Free energy of the Ising antiferromagnet in a field on the stacked square–octagon lattice

The infinite stacked square–octagon lattice has sites A, B, C and D in each cell (x,y,z). The bonds are A–A(0,0,1), A–B, A–C, A–D(0,−1,0), B–B(0,0,1), B–C(−1,0,0), B–D, C–C(0,0,1), C–D, D–D(0,0,1) and their translates, where a bare letter means cell 0. Each site has a spin + or −, and δᵢⱼ is 1 for equal spins and 0 otherwise, while uᵢ is 1 for + and 0 for −. The Boltzmann weight has a factor (3/5)^δᵢⱼ for each bond and (4/3)^uᵢ for each site. Up to a shift of the energy's zero, that is H = −ΣJσᵢσⱼ − hΣσᵢ with βJ = −0.255 and βh = 0.144. Z sums these weights on a box of N sites with free boundaries. Bound p = lim (ln Z)/N, which is −βf per site.

Bounds are rounded outwards (lower ones down, upper ones up), and the gaps between them come from the printed numbers.

Label sublattices by x + y + z mod 2, and give the states +, − independent probabilities (7/8, 1/8) on A₀, B₁, C₁ and D₀; (1/6, 5/6) on A₁, B₀, C₀ and D₁. By Gibbs–Bogoliubov, p is at least any state's entropy plus its mean log weight, here 0.4137 + (5/8) ln(3/5) + (25/48) ln(4/3), so p ≥ 0.2442.

Order the sites by z, then y, then x, then letter, and write the weight as a product of one factor W per site, which depends on that site and on a few earlier ones, its shield. Summing over the last site turns its W into a number R(shield), and so on backwards, so each site multiplies Z by between min R and max R. Moving a positive factor from some sites in one W to their translates in another leaves p unchanged, and can make R more even. Each site is numbered 0, and its shield 1, 2, … is the first k of its list, but always includes those before the semicolon, with which it interacts.
A: D(0,−1,0), A(0,0,−1); C(−1,0,0), C(0,0,−1), B(0,0,−1), D(0,0,−1), B(1,0,−1), A(0,1,−1), D(1,−1,0), D(1,0,−1)
B: A, C(−1,0,0), B(0,0,−1); D(0,0,−1), A(0,1,−1), C(0,0,−1), D(−1,0,0), D(0,−1,0), B(0,1,−1), C(0,1,−1)
C: A, C(0,0,−1); B, B(1,0,−1), D(0,0,−1), D(1,−1,0), D(1,0,−1), A(1,0,−1), A(0,1,−1), C(1,0,−1)
D: C, B, D(0,0,−1); A(0,1,−1), C(0,1,−1), B(0,1,−1), D(0,1,−1), A, B(1,1,−1), C(−1,1,−1)

With nothing moved, only the sites that interact with site 0 matter.
A: W = (3/5)^(δ₀₁ + δ₀₂) · (4/3)^u₀, so R(++) = 12/25 + 1 = 37/25, R(+−) = R(−+) = 4/5 + 3/5 = 7/5, R(−−) = 4/3 + 9/25 = 127/75.
B: W = (3/5)^(δ₀₁ + δ₀₂ + δ₀₃) · (4/3)^u₀, so R(+++) = 36/125 + 1 = 161/125, R(++−) = R(+−+) = R(−++) = 12/25 + 3/5 = 27/25, R(+−−) = R(−+−) = R(−−+) = 4/5 + 9/25 = 29/25, R(−−−) = 4/3 + 27/125 = 581/375.
C: W = (3/5)^(δ₀₁ + δ₀₂) · (4/3)^u₀, so R(++) = 12/25 + 1 = 37/25, R(+−) = R(−+) = 4/5 + 3/5 = 7/5, R(−−) = 4/3 + 9/25 = 127/75.
D: W = (3/5)^(δ₀₁ + δ₀₂ + δ₀₃) · (4/3)^u₀, so R(+++) = 36/125 + 1 = 161/125, R(++−) = R(+−+) = R(−++) = 12/25 + 3/5 = 27/25, R(+−−) = R(−+−) = R(−−+) = 4/5 + 9/25 = 29/25, R(−−−) = 4/3 + 27/125 = 581/375.
Hence 7/5 × 27/25 × 7/5 × 27/25 ≤ e^(4p) ≤ 127/75 × 581/375 × 127/75 × 581/375, and 0.206 ≤ p ≤ 0.483.

At k = 2, move factors from 1 of B to 0 of A; 3 of B to 0 of B; 1 of C to 0 of A; 2 of C to 0 of C; 2 of D to 0 of B and 3 of D to 0 of D.
A: W = (3/5)^(δ₀₁ + δ₀₂) · (4/3)^u₀ · (11/12)^u₀ · (15/16)^u₀, so R(++) = 0.413 + 1 = 1.413, R(+−) = R(−+) = 0.688 + 0.600 = 1.288, R(−−) = 1.146 + 0.360 = 1.506.
B: W = (3/5)^(δ₀₁ + δ₀₂ + δ₀₃) · (4/3)^u₀ · (12/11)^u₁ · (17/18)^(u₀ − u₃) · (16/17)^u₀, so R(+++) = 0.296 + 1.155 = 1.451, R(++−) = 1.120, R(+−+) = 1.186, R(+−−) = 1.168, R(−++) = 1.087, R(−+−) = 0.711 + 0.360 = 1.071, R(−−+) = 1.134, R(−−−) = 1.401.
C: W = (3/5)^(δ₀₁ + δ₀₂) · (4/3)^u₀ · (16/15)^(−u₀ + u₁ + u₂), so R(++) = 0.512 + 1.138 = 1.650, R(+−) = R(−+) = 0.800 + 0.640 = 1.440, R(−−) = 1.250 + 0.360 = 1.610.
D: W = (3/5)^(δ₀₁ + δ₀₂ + δ₀₃) · (4/3)^u₀ · (17/16)^u₂ · (11/12)^(u₀ − u₃), so R(+++) = 0.306 + 1.159 = 1.465, R(++−) = 1.105, R(+−+) = 1.135, R(+−−) = 0.733 + 0.360 = 1.093, R(−++) = 1.205, R(−+−) = 1.162, R(−−+) = 1.193, R(−−−) = 1.438.
Hence, rounding outwards, 1.287 × 1.071 × 1.440 × 1.093 ≤ e^(4p) ≤ 1.506 × 1.451 × 1.650 × 1.466, and 0.193 ≤ p ≤ 0.417.

Next, arbitrary moved factors are optimized for each side separately, the lower one by a local search. The upper bound is then the Markov entropy decomposition, which replaces the entropy per site by that of a site given its shield. Gaps are relative to Δ = p − 0.1985, the gain over uniformly random states, which is 0.0945 at the midpoint of the best bounds.
k | shield states | p ≥ | p ≤ | gap/Δ | time
2 | 24 | 0.223 | 0.399 | 186% | 0.1 s
3 | 32 | 0.223 | 0.363 | 148% | 0.1 s
4 | 64 | 0.244 | 0.343 | 105% | 0.2 s
5 | 128 | 0.265 | 0.323 | 61% | 0.2 s
6 | 256 | 0.273 | 0.315 | 44% | 0.2 s
7 | 512 | 0.276 | 0.311 | 37% | 0.3 s
8 | 1,024 | 0.279 | 0.308 | 31% | 0.6 s
9 | 2,048 | 0.281 | 0.306 | 26% | 1 s
10 | 4,096 | 0.282 | 0.304 | 23% | 3 s

The table's lower bounds first beat the product state's at k = 5. The Bethe approximation, 0.2830, is not excluded by the bounds. At k = 7, the upper bound is 0.483 with nothing moved, 0.399 with one-site factors, 0.313 with pairs and 0.311 with triples, as with all factors.

The local distribution that attains the k = 10 upper bound has, uncertified, ⟨δᵢⱼ⟩ = 0.303 and ⟨uᵢ⟩ = 0.523, against 0.250 and 0.521 in the product state. With the weight (4/3)^(uᵢ) changed to w^(uᵢ), the bounds on p are these.
w | product state ≥ | k = 7 ≥ | k = 7 ≤
11/10 | 0.145 | 0.176 | 0.212
6/5 | 0.189 | 0.221 | 0.256
5/4 | 0.210 | 0.242 | 0.277
4/3 | 0.244 | 0.276 | 0.311
3/2 | 0.306 | 0.339 | 0.373
5/3 | 0.362 | 0.396 | 0.429
5/2 | 0.587 | 0.627 | 0.655